Ground-state bootstrap of a double well coupled to three harmonic modes

On the whole of ℝ⁴, with ħ = 1, H = ½(p_x² + p_y² + p_z² + p_w²) + V and
  V = (x² − 2)² + 0.5(y − x)² + 0.25(z − y)² + 0.25(w − x²/4)².
Bound the ground energy E₀ on both sides.

Bounds, including derived ones, are rounded outwards (lower ones down, upper ones up). Widths and growth factors come from the printed numbers, and keep two significant digits.

Expanded, V = 1.015625x⁴ − 0.125x²w − 3.5x² − xy + 0.75y² − 0.5yz + 0.25z² + 0.25w² + 4. The ground state is invariant under (x, y, z) → (−x, −y, −z). The partial derivatives of V are
  V_x = 4.0625x³ − 0.25xw − 7x − y
  V_y = −x + 1.5y − 0.5z
  V_z = −0.5y + 0.5z
  V_w = −0.125x² + 0.5w
Stationarity, ⟨[H, O]⟩ = 0, gives
  O = xp_x: ⟨p_x²⟩ = (65⟨x⁴⟩ − 4⟨x²w⟩ − 112⟨x²⟩ − 16⟨xy⟩)/16
  O = yp_y: ⟨p_y²⟩ = −⟨xy⟩ + 1.5⟨y²⟩ − 0.5⟨yz⟩
  O = zp_z: ⟨p_z²⟩ = −0.5⟨yz⟩ + 0.5⟨z²⟩
  O = wp_w: ⟨p_w²⟩ = −0.125⟨x²w⟩ + 0.5⟨w²⟩
  O = p_w: −0.125⟨x²⟩ + 0.5⟨w⟩ = 0
  O = xp_y − yp_x: (−65⟨x³y⟩ + 4⟨xyw⟩ − 16⟨x²⟩ + 136⟨xy⟩ − 8⟨xz⟩ + 16⟨y²⟩)/16 = 0
So E₀ = ⟨ε⟩, with ε = 3.046875x⁴ − 0.3125x²w − 7x² − 2xy + 1.5y² − yz + 0.5z² + 0.5w² + 4.

Every state has ⟨O†O⟩ ≥ 0, and the ground state also has ⟨O†[H, O]⟩ ≥ 0, as O cannot lower its energy. For O = ∂_x + W, with a polynomial W, these are ⟨P⟩ ≥ 0 and ⟨N⟩ ≥ 0, where
  P = xV_x + W² − W_x, N = ½V_xx − 2WV_x + 0.5|∇W|², and likewise in the other variables.

From below:
  O = ∂_x + 0.81x − 0.56y − 0.14z: P₁ = 4.0625x⁴ − 0.25x²w − 6.3439x² − 1.9072xy − 0.2268xz + 0.3136y² + 0.1568yz + 0.0196z² − 0.81
  O = ∂_y − 0.56x + y − 0.35z: P₂ = 0.3136x² − 2.12xy + 0.392xz + 2.5y² − 1.2yz + 0.1225z² − 1
  O = ∂_z − 0.14x − 0.35y + 0.58z: P₃ = 0.0196x² + 0.098xy − 0.1624xz + 0.1225y² − 0.906yz + 0.8364z² − 0.58
  O = ∂_w + 0.69w − 0.17x²: P₄ = 0.0289x⁴ − 0.3596x²w + 0.9761w² − 0.69
  ε − 0.5P₁ − 0.5P₂ − 0.5P₃ − 0.5P₄ = 1.001175x⁴ − 0.0077x²w − 3.99465x² − 0.0354xy − 0.0014xz + 0.03195y² − 0.0254yz + 0.01075z² + 0.01195w² + 5.54
This equals 1.45 + Σ vᵀGv, where the positive pivots of G's Gaussian elimination show that it is a sum of squares:
  v = (w, x², 1), G = [0.01195, −0.00385, 0; −0.00385, 1.001175, −2.008825; 0, −2.008825, 4.09], pivots ≈ 0.012, 1.0, 0.054
  v = (z, y, x), G = [0.01075, −0.0127, −0.0007; −0.0127, 0.03195, −0.0177; −0.0007, −0.0177, 0.023], pivots ≈ 0.011, 0.017, 0.0027
Hence E₀ ≥ 1.45.

Give weight 1 to x and weight 2 to y, z, w and each momentum. Both conditions, for all O up to a total weight, and stationarity, for products of two such O, form a semidefinite program in the moments. Its least and greatest ⟨H⟩ bound E₀, and its duals are checked exactly. The width between the bounds is relative to the zero-point energy, E₀ − min V ≈ 3.19.

constraints | free moments | lower | upper | width | seconds
⟨V⟩ with position moments only | 10 | 0 | none | — | 0.009
weight 2, without ⟨O†[H, O]⟩ ≥ 0 | 8 | 1.54 | none | — | 0.01
weight 2 (10 operators) | 8 | 1.54 | 4.32 | 0.87 | 0.03
weight 3 (18 operators) | 24 | 2.97 | 4.31 | 0.42 | 0.08
weight 4 (54 operators) | 66 | 3.1832 | 3.198 | 0.0046 | 0.9
weight 5 (90 operators) | 176 | 3.18526 | 3.1909 | 0.0018 | 9

Trial states give E₀ ≤ 3.259 (Hartree product) and E₀ ≤ 3.18544 (26 oscillator states a variable). The bootstrap's upper bound passes the first at weight 4.

With constraints left out at weight 4, each bound's distance from the opposite end of the best interval, [3.18526, 3.18544], grows by the factor in brackets:

restriction | lower | upper
momenta appear in no product | 2.67 (×230) | 4.30 (×87)
no O above weight 2 mixes variables | 3.137 (×22) | 3.68 (×39)
⟨O†O⟩ only without momenta | 2.48 (×310) | 3.251 (×5.2)
⟨O†[H, O]⟩ ≥ 0 only to weight 3, stationarity kept | 3.07 (×52) | 3.88 (×55)
no O of weight 4 acts on x | 3.00 (×83) | 4.31 (×88)

The same constraints bound other means. The further columns are uncertified.

mean of | certified at weight 4 | a loose optimum at weight 2, without ⟨O†[H, O]⟩ ≥ 0 | Hartree product state
w | [0.4183, 0.4263] | 0.50 | 0.43
x² | [1.673, 1.705] | 2.01 | 1.71
y² | [1.935, 2.031] | 1.98 | 1.97
z² | [2.27, 2.41] | 2.21 | 2.27
w² | [0.8885, 0.8947] | 0.96 | 0.89
xy | [1.513, 1.584] | 1.65 | 1.56
z²w² | [2.03, 2.17] | not fixed | 2.02
y²w² | [1.745, 1.840] | not fixed | 1.76
x⁴ | [3.711, 3.807] | 4.03 | 3.82

The covariance of x and y is in [1.513, 1.584], so they are correlated. The variance of x is at least 1.673, so the dipole sum rule makes its polarizability at least 4 × 1.673² ≥ 11.195. The harmonic approximation min V + ½Σω, with min V ≈ 0 and ω ≈ 0.53, 0.70, 1.29, 4.16, gives 3.34, which is provably too high.